Boundary terms in a cluster bound for the spinless t–V model on the cubic lattice of linked octahedra at n = 5/6

Spinless fermions move on an infinite three-dimensional lattice with sites A, B, C, D, E and F in each cell. Each cell's bonds, with the far end's cell offset in brackets, are of two types:
  α: A–B, A–C, A–E, A–F, B–C, B–D, B–F, C–D, C–E, D–E, D–F, E–F
  β: A–D(1,0,0), B–E(0,1,0), C–F(0,0,1)
Each site has five bonds.

  H = Σ_bonds [−t T_ij + V n_i n_j],

with T_ij = c†_i c_j + h.c. and n_i = c†_i c_i. Here t = 1 and V = 2. There are n = 5/6 fermions per site, or 5 per cell, and e is the ground-state energy per site.

Take the cluster A000 B000 C000 D000 E000 F000 A001 B001 F001, with sites numbered 1 to 9 in that order. Sites are named by position, so B100 is site B of cell (1,0,0). Which equalities between the means of equivalent operators raise its lower bound on e most, starting from equal weights?

Bounds are rounded outwards (lower ones down, upper ones up). Gaps and percentages come from the printed numbers.

Averaging a ground state over the lattice's symmetries keeps its energy and gives equivalent terms equal means. All sites are equivalent. So if a cluster operator h has the same total coefficient, for each type of term, as one cell of H − μ Σ n_i, then 6e − 5μ = ⟨h⟩, which is at least the lowest level λ of h over all sectors of particle number. Each bound has its own best μ, and a cluster's means refer to a mixture of the lowest states of h with the right density. The cluster has the bonds α 12 13 15 16 23 24 26 34 35 45 46 56 78 79 89, β 39. Equal weights give
  h = −0.8(T_12 + T_13 + T_15 + T_16 + T_23 + T_24 + T_26 + T_34 + T_35 + T_45 + T_46 + T_56 + T_78 + T_79 + T_89) − 3 T_39 + 1.6(n_1 n_2 + n_1 n_3 + n_1 n_5 + n_1 n_6 + n_2 n_3 + n_2 n_4 + n_2 n_6 + n_3 n_4 + n_3 n_5 + n_4 n_5 + n_4 n_6 + n_5 n_6 + n_7 n_8 + n_7 n_9 + n_8 n_9) + 6 n_3 n_9 − μ[(2/3)(n_1 + n_2 + n_3 + n_4 + n_5 + n_6 + n_7 + n_8 + n_9)],
and e ≥ 2.0033 at μ ≈ 10.65. The largest sector has 126 states. Some of the means that should agree are (uncertified)
  T_12 −0.052, T_13 0.111, T_15 −0.052, T_16 0.190, T_34 0.111, T_45 −0.052, T_46 0.190, T_78 −0.003, T_79 0.037;
  n_1 n_2 0.948, n_1 n_3 0.271, n_1 n_5 0.948, n_1 n_6 0.566, n_3 n_4 0.271, n_4 n_5 0.948, n_4 n_6 0.566, n_7 n_8 0.997, n_7 n_9 0.732;
  n_1 0.974, n_3 0.283, n_4 0.974, n_6 0.590, n_7 0.999, n_9 0.733.

Upper bounds come from trial states. Uncorrelated sites, filled at random, have energy 125/36. A Hartree–Fock state in a doubled cell (densities that differ by up to 0.27 on equivalent sites) gives e ≤ 2.9645. Separate rods holding 13/15 of the bonds, in matrix-product states of bond dimension 20, give e ≤ 2.9964. A gap is the distance from a lower bound to 2.9645, relative to the energy 125/36 − 2.9645 ≈ 0.5077 gained over the uncorrelated sites.

If operators O₁ and O₂ are equivalent in the lattice, a multiple of O₁ − O₂ may be added to h, and the best one forces ⟨O₁⟩ = ⟨O₂⟩. Below, operators are averaged over the permutations generated by (1 2)(4 5)(7 8). For the five types of operator whose means disagree most, among simple ones on up to three orbitals, imposing just the most violated relation gives
  n_1 n_4 − n_3 n_6, with mean 0.780: e ≥ 2.2170;
  n_1 n_4 n_5 − n_1 n_3 n_6, with mean 0.764: e ≥ 2.0979;
  n_7 n_8 − n_1 n_3, with mean 0.726: e ≥ 2.3839;
  n_7 − n_3, with mean 0.716: e ≥ 2.5618;
  n_7 n_8 n_9 − n_1 n_2 n_3, with mean 0.471: e ≥ 2.0704.
Each step below makes such trials and keeps the best, reoptimizing all coefficients. An arrow is a translation, and ~ another symmetry.
step | O₁ | O₂ | their sites | ⟨O₁⟩, ⟨O₂⟩ before | both after | lower bound | its rise as a share of the starting gap
1 | n_7 | n_3 | A001 ~ C000 | 0.999, 0.283 | 0.905 | 2.5618 | 58%
2 | n_3 n_4 n_8 | n_1 n_8 n_9 | C000 D000 B001 ~ A000 B001 F001 | 0.724, 0.132 | 0.400 | 2.7205 | 17%
3 | n_1 | n_9 | A000 ~ F001 | 0.992, 0.597 | 0.798 | 2.8303 | 11%
4 | n_4 n_6 | n_7 n_8 | D000 F000 ~ A001 B001 | 0.874, 0.550 | 0.741 | 2.8513 | 2.2%
5 | n_6 T_12 | n_4 T_26 | F000 A000 B000 ~ D000 B000 F000 | 0.360, 0.036 | 0.166 | 2.8591 | 0.8%
6 | n_3 n_4 | n_1 n_2 | C000 D000 ~ A000 B000 | 0.699, 0.631 | 0.668 | 2.8654 | 0.7%
7 | n_1 T_36 | n_6 T_14 | A000 C000 F000 ~ F000 A000 D000 | −0.261, −0.348 | −0.315 | 2.8674 | 0.2%
8 | n_3 T_78 | n_9 T_12 | C000 A001 B001 ~ F001 A000 B000 | 0.218, 0.123 | 0.125 | 2.8693 | 0.2%
9 | n_1 n_2 n_3 | n_7 n_8 n_9 | A000 B000 C000 ~ A001 B001 F001 | 0.543, 0.500 | 0.529 | 2.8768 | 0.8%
10 | n_4 T_38 | n_7 T_29 | D000 C000 B001 ~ A001 B000 F001 | −0.116, −0.143 | −0.109 | 2.8774 | 0.1%
11 | n_3 T_14 | n_4 T_36 | C000 A000 D000 ~ D000 C000 F000 | −0.307, −0.319 | −0.311 | 2.8781 | 0.1%
12 | n_4 n_5 n_9 | n_3 n_7 n_8 | D000 E000 F001 ~ C000 A001 B001 | 0.556, 0.544 | 0.551 | 2.8783 | 0.02%
13 | n_6 T_45 | n_4 T_35 | F000 D000 E000 ~ D000 C000 E000 | 0.167, 0.139 | 0.148 | 2.8784 | 0.01%
14 | n_4 T_37 | n_7 T_49 | D000 C000 A001 ~ A001 D000 F001 | −0.125, −0.141 | −0.126 | 2.8787 | 0.03%
15 | n_3 T_14 | n_4 T_25 | C000 A000 D000 ~ D000 B000 E000 | −0.310, −0.319 | −0.312 | 2.8798 | 0.1%

Steps 2, 5, 7, 8, 9, 10, 11, 12, 13, 14 and 15 bring in operators that h did not contain. Rounded to three decimals, the final certificate, at μ = 11.501, adds to h
  10.094(n_7 − n_3) − 0.368(n_3 n_4 n_8 − n_1 n_8 n_9) + 3.839(n_1 − n_9) + 0.576(n_4 n_6 − n_7 n_8) + 0.057(n_6 T_12 − n_4 T_26) + 1.612(n_3 n_4 − n_1 n_2) + 0.888(n_1 T_36 − n_6 T_14) − 0.146(n_3 T_78 − n_9 T_12) + 0.761(n_1 n_2 n_3 − n_7 n_8 n_9) + 0.581(n_4 T_38 − n_7 T_29) + 0.589(n_3 T_14 − n_4 T_36) + 0.199(n_4 n_5 n_9 − n_3 n_7 n_8) + 0.084(n_6 T_45 − n_4 T_35) + 0.412(n_4 T_37 − n_7 T_49) + 1.316(n_3 T_14 − n_4 T_25).
With 0, 1, 2, … fermions the lowest levels are about 0.00, −19.19, −27.78, −32.94, −37.09, −39.24, −40.17, −40.226, −40.227, −39.01. The proved minimum gives e ≥ [−40.2266 + 11.501 × 5]/6 ≥ 2.8797. A separate certificate, not shown, has less rounded coefficients, and its own minimum over all particle numbers gives 2.8798.

Optimizing the weights of H's terms imposes 21 relations and gives 2.8784. Whole families add to that:
family | more relations | lower bound | share of that gap closed
+ T_ij | 4 | 2.8804 | 2.3%
+ n_i n_j | 4 | 2.8798 | 1.6%
+ n_k n_i n_j | 27 | 2.8798 | 1.6%
+ the families on up to two orbitals together | 8 | 2.8809 | 2.9%
+ the families on up to three orbitals together | 114 | 2.8809 | 2.9%
The single families' largest mismatches at the optimized weights are T_36 −0.307 against T_14 −0.333; n_1 n_9 0.686 against n_3 n_7 0.675; n_1 n_2 n_9 0.547 against n_3 n_7 n_8 0.524.
The last row includes 79 relations from families that were not tried alone. The last row took 0.3 s from a warm start, and the 15 chosen relations reach 99.9% of its gain over their starting point.

The gap 0.0836 of the best bound splits among the terms of H by the difference of their uncertified means:
term | coefficient per site | mean in the bound | in the best trial state | part of the gap
T_ij on α bonds | −2 | 0.1667 | 0.1576 | 0.0182
n_i n_j on α bonds | 4 | 0.6765 | 0.6747 | −0.0072
T_ij on β bonds | −0.5 | 0.3171 | 0.1906 | 0.0633
n_i n_j on β bonds | 1 | 0.6667 | 0.6761 | 0.0094
These approximate parts add up to 0.0837.

Result: 2.8809 ≤ e ≤ 2.9645, a gap of 16%. The lower bound comes from adding the families on up to two orbitals together, by a separate certificate that is not shown.